Stark shift of 5-vinylthiazole at 40 kV/cm

Treat 5-vinylthiazole (SMILES C=Cc1cncs1), with the dihedral S–C–C–C near 180°, as a rigid rotor with principal axes a, b and c, ignoring nuclear spin and any torsion or inversion (whose tunnelling can average away a component of a real dipole). Its calculated dipole (B3LYP/def2-SVPD) is 0.99 D along the a axis and 1.26 D along the b axis. With no angular momentum about the field, a state is a function of the field's direction n = (x, y, z) in the frame (a, b, c). In GHz, with its rounded rotational constants, a coupling of 0.5034 per D·kV/cm and L = −i n×∇ on the unit sphere,

H = 5.01 L_x² + 1.78 L_y² + 1.31 L_z² − 19.9x − 25.4y.

Bound its lowest eigenvalue E, and how well 40 kV/cm orients the dipole. All claims are about this model, not about experiment.

Bounds, including derived ones and any figure marked "at least", are rounded outwards (lower ones down, upper ones up), and the field term's minimum is rounded down. Gaps and percentages come from the printed bounds.

The field term alone gives E ≥ −32.2672. To use the kinetic energy, take Barta's bound E ≥ min Hψ/ψ with ψ = exp(k·n). The linear part of this local energy is (3.09k_x − 19.9)x + (6.32k_y − 25.4)y, when k_z = 0, and the rest is −5.01(n×k)_x² − 1.78(n×k)_y² − 1.31(n×k)_z². Cancelling the linear part, with k ≈ (6.44, 4.02, 0), proves E ≥ −155, worse than before. The better choice k = (1.4, 1.4, 0) has

Hψ/ψ ≈ −15.574x − 16.552y − 2.568x² + 5.135xy − 2.568y² − 13.308z².

Add 13.31(x² + y² + z² − 1), which is zero, and complete the squares:

10.74(x + 0.239y − 0.7249)² + 10.13(y − 0.6333)² + 0.0016z² − 23.017.

Done in exact fractions, this gives E ≥ −23.02.

From above, k = (1.9, 1.8, 0) has |⟨n⟩| = coth 2|k| − 1/(2|k|) = 0.809017, with |k| = 2.61725, and energy (0.809017/2.61725)(1.545·1.9² + 3.16·1.8² − 19.9·1.9 − 25.4·1.8). Hence E ≤ −20.93.

For a convergent ladder, keep the spherical harmonics up to J, and within the rest replace the field term by its minimum, about −32.2672. That lowers H and leaves only shell J + 1 coupled; higher shells lie above 1.31(J + 2)(J + 3) − 32.2672. At J = 0 the coupled levels solve E = −19.9²/[3(−29.18 − E)] − 25.4²/[3(−25.95 − E)], the rest of shell 1 lies at −25.48, and the bound is the least of all these.

J | lower | Ritz (upper) | gap/|E| | time
0 | −37 | 0 | 175% | 4 ms
1 | −31 | −16 | 71% | 5 ms
2 | −23.7 | −20.2 | 17% | 6 ms
3 | −21.25 | −20.99 | 1.2% | 6 ms
4 | −21.097 | −21.084 | 0.062% | 6 ms
5 | −21.09101 | −21.09055 | 0.0022% | 7 ms
6 | −21.090846 | −21.090834 | 5.7×10⁻⁵% | 10 ms
7 | −21.090843 | −21.090842 | 4.7×10⁻⁶% | 10 ms

So the exponentials miss E by 9.1% from below and 0.76% from above, and the ladder passes them at J = 3 and J = 3. Second-order perturbation theory, −(19.9²/3.09 + 25.4²/6.32)/3 = −76.7, is too low by at least 55. Harmonic libration about the field, with quanta 9.195 and 15.62, gives half their sum less 32.2672, or −19.86, too high by at least 1.2. Taken alone, the dipole along a gives [−12.859, −12.858] and the dipole along b gives [−14.601, −14.600]; their sum is too low by at least 6.3.

E is concave in the field, and its slope against the relative field is −√(19.9² + 25.4²)⟨cos⟩, for the angle between dipole and field. At 39.6 and 40.4 kV/cm it is at least −20.83088 and −21.35113, against at most −21.09084 midway. So (−20.83088 + 21.09084)/0.01 ≤ √(19.9² + 25.4²)⟨cos⟩ ≤ (−21.09084 + 21.35113)/0.01, and for 5-vinylthiazole ⟨cos⟩ lies in [0.8056, 0.8067]. The last Ritz state has ⟨n⟩ = (0.572, 0.576, 0), uncertified, for a dipole along (0.617, 0.787, 0). The next eigenvalue of this H, 3.09 above E without a field, lies in [−11.32535, −11.32533] by the last row's matrices, which is 9.76549 to 9.76552 above it.

Gaps and ratios use the printed bounds unless stated. Intermediate decimals and uncertified values are each rounded from full precision. The comparisons with E use the table's best bounds, which are tighter than the worked exponentials'.